Boundary terms in a cluster bound for the Kondo lattice model on the sawtooth chain at n = 5/4

Spin-½ electrons move on an infinite one-dimensional lattice with sites A and B in each cell. Each site i also has a localized spin ½, labelled i′. Each cell's bonds, with the far end's cell offset in brackets, are of two types:
  α (base): A–A(1), with t = 1
  β (teeth): A–B, B–A(1), with t = 0.7
Coordination numbers are 4 for A, and 2 for B.

  H = −Σ_bonds t T_ij + Σ_sites J_K S_i·S_i′,

with T_ij = Σ_σ (c†_iσ c_jσ + h.c.), n_i = n_i↑ + n_i↓ and S_i the spin at i. Here J_K = −2. There are n = 5/4 electrons per site, or 5/2 per cell, and e is the ground-state energy per site.

Take the cluster A0 B0 A1 B1, with sites numbered 1 to 4 in that order. Sites are named by position, so B1 is site B of cell 1. Which equalities between the means of equivalent operators raise its lower bound on e most, starting from equal weights?

Bounds are rounded outwards (lower ones down, upper ones up). Gaps and percentages come from the printed numbers.

Averaging a ground state over the lattice's symmetries keeps its energy and gives equivalent terms equal means. So if a cluster operator h has the same total coefficient, for each type of term, as one cell of H − μ Σ n_i, then 2e − 2.5μ = ⟨h⟩, which is at least the lowest level λ of h over all sectors of particle number and Sᶻ. Each bound has its own best μ, and a cluster's means refer to a mixture of the lowest states of h with the right density. The cluster has the bonds α 13, β 12 23 34. Equal weights give
  h = −T_13 − (7/15)(T_12 + T_23 + T_34) − (S_1·S_1′ + S_2·S_2′ + S_3·S_3′ + S_4·S_4′) − μ[0.5(n_1 + n_2 + n_3 + n_4)],
and e ≥ −1.4569 at μ ≈ 0.63. The largest sector has 346 states. Some of the means that should agree are (uncertified)
  S_1·S_1′ 0.105, S_3·S_3′ 0.080;
  S_2·S_2′ 0.175, S_4·S_4′ 0.057;
  T_12 0.562, T_23 0.478, T_34 1.015;
  n_1 1.075, n_3 0.949;
  n_2 1.290, n_4 1.686.

Upper bounds come from trial states. Uncorrelated sites, filled at random so as to minimize just the on-site terms, have energy −0.375. A Fermi sea among frozen local spins in a quadrupled cell (a net spin of 0.13 per site, densities that differ by up to 0.21 on equivalent sites) gives e ≤ −1.1271. Matrix-product states of bond dimension 16, 40 and 100 give e ≤ −1.1443, −1.1511 and −1.1529, the last with Sᶻ = 1/2 per cell. A gap is the distance from a lower bound to −1.1529, relative to the energy −0.375 + 1.1529 = 0.7779 gained over the uncorrelated sites.

If operators F and G are equivalent in the lattice, a multiple of F − G may be added to h, and the best one forces ⟨F⟩ = ⟨G⟩. We write Y_ij = Σ_σ (c†_iσ c_jσ + h.c.)(n_i,−σ − n_j,−σ)² and S_ij = ½ c†_i σ c_j + h.c. (σ being the Pauli matrices). For the five types of operator whose means disagree most, among simple ones on up to three orbitals, imposing just the most violated relation gives
  n_2 S_1′·S_2′ − n_4 S_3′·S_4′, with mean 0.957: e ≥ −1.4542;
  S_1′·S_2′ − S_3′·S_4′, with mean 0.615: e ≥ −1.4538;
  n_1 S_1′·S_2′ − n_3 S_3′·S_4′, with mean 0.606: e ≥ −1.4536;
  T_34 − T_23, with mean 0.537: e ≥ −1.4377;
  Y_34 − Y_12, with mean 0.505: e ≥ −1.4431.
Each step below makes such trials and keeps the best, reoptimizing all coefficients. An arrow is a translation, and ~ another symmetry.
step | F | G | their sites | ⟨F⟩, ⟨G⟩ before | both after | lower bound | its rise as a share of the starting gap
1 | T_34 | T_23 | A1 B1 ~ B0 A1 | 1.015, 0.478 | 0.759 | −1.4377 | 6.3%
2 | n_4 | n_2 | B1 → B0 | 1.842, 1.214 | 1.538 | −1.3865 | 17%
3 | T_34 | T_12 | A1 B1 → A0 B0 | 0.723, 0.145 | 0.394 | −1.3473 | 13%
4 | S_3′·S_34 | S_1′·S_12 | A1 B1 → A0 B0 | 0.054, −0.062 | 0.003 | −1.3443 | 1.0%
5 | n_1 S_2·S_3′ | n_3 S_1′·S_2 | A0 B0 A1 ~ A1 A0 B0 | 0.033, −0.058 | −0.007 | −1.3430 | 0.4%
6 | S_3′·S_4′ | S_1′·S_2′ | A1 B1 → A0 B0 | 0.088, −0.030 | 0.005 | −1.3427 | 0.1%
7 | n_2 S_3′·S_4 | n_4 S_2·S_3′ | B0 A1 B1 ~ B1 B0 A1 | 0.053, 0.004 | 0.003 | −1.3426 | 0.03%
8 | n_2 S_2′·S_4 | n_4 S_2·S_4′ | B0 B1 ~ B1 B0 | 0.188, 0.070 | 0.140 | −1.3425 | 0.03%

At step 2 the largest mismatch, 0.722 between n_2 S_1′·S_2′ and n_4 S_3′·S_4′, would have gained 0.0003, against 0.0512 for the one kept. Steps 4, 5, 6, 7 and 8 bring in operators that h did not contain. Rounded to three decimals, the final certificate, at μ = 1.077, adds to h
  0.226(T_34 − T_23) + 0.29(n_4 − n_2) + 0.209(T_34 − T_12) + 0.168(S_3′·S_34 − S_1′·S_12) + 0.061(n_1 S_2·S_3′ − n_3 S_1′·S_2) + 0.006(S_3′·S_4′ − S_1′·S_2′) + 0.008(n_2 S_3′·S_4 − n_4 S_2·S_3′) + 0.001(n_2 S_2′·S_4 − n_4 S_2·S_4′).
With 0, 1, 2, … electrons the lowest levels are about −0.01, −2.50, −4.55, −5.06, −5.376, −5.378, −5.376, −5.03, −4.31. The proved minimum gives e ≥ [−5.3782 + 1.077 × 2.5]/2 ≥ −1.3429. A separate certificate, not shown, has less rounded coefficients, and its own minimum over all particle numbers gives −1.3425.

Optimizing the weights of H's terms imposes 6 relations and gives −1.3462. Whole families (on any orbitals, primed or not), with d_i = n_i↑ n_i↓, P_ij = c†_i↑ c†_i↓ c_j↓ c_j↑ + h.c., X_ij = Σ_σ (c†_iσ c_jσ + h.c.) n_i,−σ and R_kij = c†_k↑ c†_k↓ (c_i↓ c_j↑ + c_j↓ c_i↑) + h.c., add to that:
family | more relations | lower bound | share of that gap closed
+ S_k·S_ij | 10 | −1.3417 | 2.3%
+ X_ij | 6 | −1.3445 | 0.9%
+ n_k S_i·S_j | 28 | −1.3449 | 0.7%
+ d_k S_i·S_j | 28 | −1.3450 | 0.6%
+ Y_ij | 2 | −1.3453 | 0.5%
+ n_i d_j | 6 | −1.3457 | 0.3%
+ d_i d_j | 2 | −1.3459 | 0.2%
+ S_i·S_j | 10 | −1.3461 | 0.1%
+ the families on up to two orbitals together | 32 | −1.3441 | 1.1%
+ the families on up to three orbitals together | 104 | −1.3406 | 2.9%
The single families' largest mismatches at the optimized weights are S_3′·S_34 0.053 against S_1′·S_12 −0.050; X_12 0.221 against X_34 0.160; n_4 S_2·S_3′ −0.003 against n_2 S_3′·S_4 −0.045; d_4 S_2·S_3′ 0.0002 against d_2 S_3′·S_4 −0.022; Y_34 0.231 against Y_12 0.183; n_4 d_3 0.283 against n_2 d_1 0.275; d_3 d_4 0.094 against d_1 d_2 0.088; S_1′·S_2 0.001 against S_3′·S_4 −0.023.
The families n_i n_j, P_ij, d_i, n_k T_ij, R_kij and d_k T_ij, with twelve relations in all, gain next to nothing alone and have no row. The last row took 56 s from a warm start, and the eight chosen relations reach 98% of its gain over their starting point.

The gap 0.1877 of the best bound splits among the terms of H by the difference of their uncertified means:
term | coefficient per site | mean in the bound | in the best trial state | part of the gap
S_i·S_i′ on A | −1 | 0.097 | 0.103 | −0.006
S_i·S_i′ on B | −1 | 0.105 | 0.125 | −0.020
T_ij on α bonds | −0.5 | 1.755 | 0.947 | 0.404
T_ij on β bonds | −0.7 | 0.374 | 0.645 | −0.190

Result: −1.3406 ≤ e ≤ −1.1529, a gap of 24%. The lower bound comes from adding the families on up to three orbitals together, by a separate certificate that is not shown. The best mean-field energy found, −1.1271, is too high by 0.0258 to 0.2135.